Zero-point energy of ²³Na³¹P from local energies

The ³Σ⁻ state of ²³Na³¹P, not rotating and with electron spin ignored, is modelled in cm⁻¹ on the whole line by

H = −1.546 d²/dx² + V, V = 12360y² − 100y³ + 1000y⁴, y = 1 − e⁻ˣ < 1.

Here x = 1.1(r − 2.659) for a bond length r in Å, and the reduced mass 13.196 u gives the kinetic coefficient K = 1.546. V was fitted to CCSD(T)/def2-TZVPP energies from 2.32 to 3.21 Å (rms error 0.9 cm⁻¹ about its unrounded minimum) and made to keep a single well outside that range; the rounded numbers define H.

Enclose the lowest eigenvalue E₀, and test the spectroscopic formulas for ²³Na³¹P against it. All claims are about this model, not about experiment.

Bounds, including any figure marked "at least", are rounded outwards (lower ones down, upper ones up). Slacks and percentages come from the printed numbers.

Expanding, V = 12360(x² − 1.008x³ + 0.6764x⁴ + …). Perturbation theory then gives levels Y₀₀ + ωₑ(v + ½) − ωₑxₑ(v + ½)², with ωₑ = 2√(1.546·12360) = 276.467430, ωₑxₑ = 1.377331 and Dunham's constant Y₀₀ = 0.048447.

A Morse curve D(y − η)² has levels (2v + 1)√(KD)(1 − η) − K(v + ½)². With D = 12368 and η = 2.1×10⁻⁵, V minus that curve is about −5.454×10⁻⁶ + 0.5195y − 8y² − 100y³ + 1000y⁴, which is at least −0.029 (lowest at y = 0.102). So

E₀ ≥ √(1.546·12368)·0.999979 − 1.546/4 − 0.029 ≥ 137.860.

For A = d/dx + W(y), H = K A†A + U with U = V − KW² + K(1 − y)dW/dy, so E₀ ≥ min U. A linear W repeats the Morse comparison. A term wy² in W would cancel the −100y³ at w ≈ −0.362, and keeps U bounded below for |w| < √(1000/1.546) = 25.4. Take

W = −0.50404 + 89.46y − 0.36y²,
U ≈ 137.9124 + 0.004386y − 12.23y² − 0.4203y³ + 999.8y⁴.

U has minima 137.8749 at y = −0.078 and 137.8751 at y = 0.078, so E₀ ≥ 137.874. That removes 18% of the Morse bound's slack. It is still 0.063 under the best upper bound below, 137.9373162. In an uncertified grid solution the discarded K⟨A†A⟩ accounts for 7.3×10⁻⁵ cm⁻¹, and the rest is the mean of U above the bound.

From above, take φ = exp(−89x − 89.5e⁻ˣ). Integrating by parts, 179⟨yⁿ⁺¹⟩ = (1 − n)⟨yⁿ⟩ + n⟨yⁿ⁻¹⟩, so ⟨y⟩ = 0.005587, ⟨y²⟩ = 0.0055865922, ⟨y³⟩ = 3.121×10⁻⁵ and ⟨y⁴⟩ = 9.3281×10⁻⁵. The kinetic energy is 1.546·89/2, and

E₀ ≤ ⟨H⟩ ≈ 68.797000 + 69.050279 − 0.003121 + 0.093281, at most 137.93744.

The local energy Hφ/φ ≈ 137.98 − 23.85y² − 100y³ + 1000y⁴ has variance σ² = 0.074671. Also V ≥ 12400y² − 0.9, which puts E₁ above 410.9. Temple's inequality, E₀ ≥ ⟨H⟩ − σ²/(E₁ − ⟨H⟩), then lowers ⟨H⟩ by 0.074671/(410.9 − 137.93744) ≈ 0.000274, to E₀ ≥ 137.93716.

Now multiply φ by a polynomial F(y). Any positive ψ gives Barta's bound E₀ ≥ min Hψ/ψ, which is the factorization with W = −ψ′/ψ; a linear program chooses F for it. Temple's bound uses the F of lowest energy (Ritz's). Each slack is the distance below 137.9373162, relative to the anharmonic shift |E₀ − ωₑ/2| = 0.296.

degree ≤ | Barta | slack | Temple | slack | Ritz (upper) | time
0 | 137.61 | 111% | 137.93716 | 0.053% | 137.93744 | 100 ms
2 | 137.856 | 27% | 137.93719 | 0.043% | 137.937355 | 400 ms
4 | 137.879 | 20% | 137.9373145 | 0.00057% | 137.9373166 | 900 ms
6 | 137.9360 | 0.44% | 137.9373161 | 3.4×10⁻⁵% | 137.9373162 | 700 ms
8 | 137.937241 | 0.025% | 137.9373161 | 3.4×10⁻⁵% | 137.9373162 | 1.3 s

Barta's certificate for degree ≤ 4 is F = 1 + 0.0043y + 0.024y² + 0.15y³ + 0.04y⁴. Its local energy dips to 137.8796 at y = −0.076 and 137.8805 at y = 0.070, while φ has an rms width of 0.075 in y. Sturm's theorem shows that neither F nor (H − 137.879)(Fφ)/φ has a root with y ≤ 1.

Barta's bound passes Temple's for φ alone at degree 8. For ²³Na³¹P the best enclosure is 137.9373161 ≤ E₀ ≤ 137.9373162 cm⁻¹. Hence ωₑ/2 = 138.234 is too high by at least 0.29, ωₑ/2 − ωₑxₑ/4 = 137.8894 is too low by at least 0.047 and ωₑ/2 − ωₑxₑ/4 + Y₀₀ = 137.937829 is too high by at least 0.00051.

Gaps and ratios use the printed bounds unless stated. Intermediate decimals and uncertified values are each rounded from full precision. The final lower bound is the table's at degree 6, and the worked certificates are lower rungs.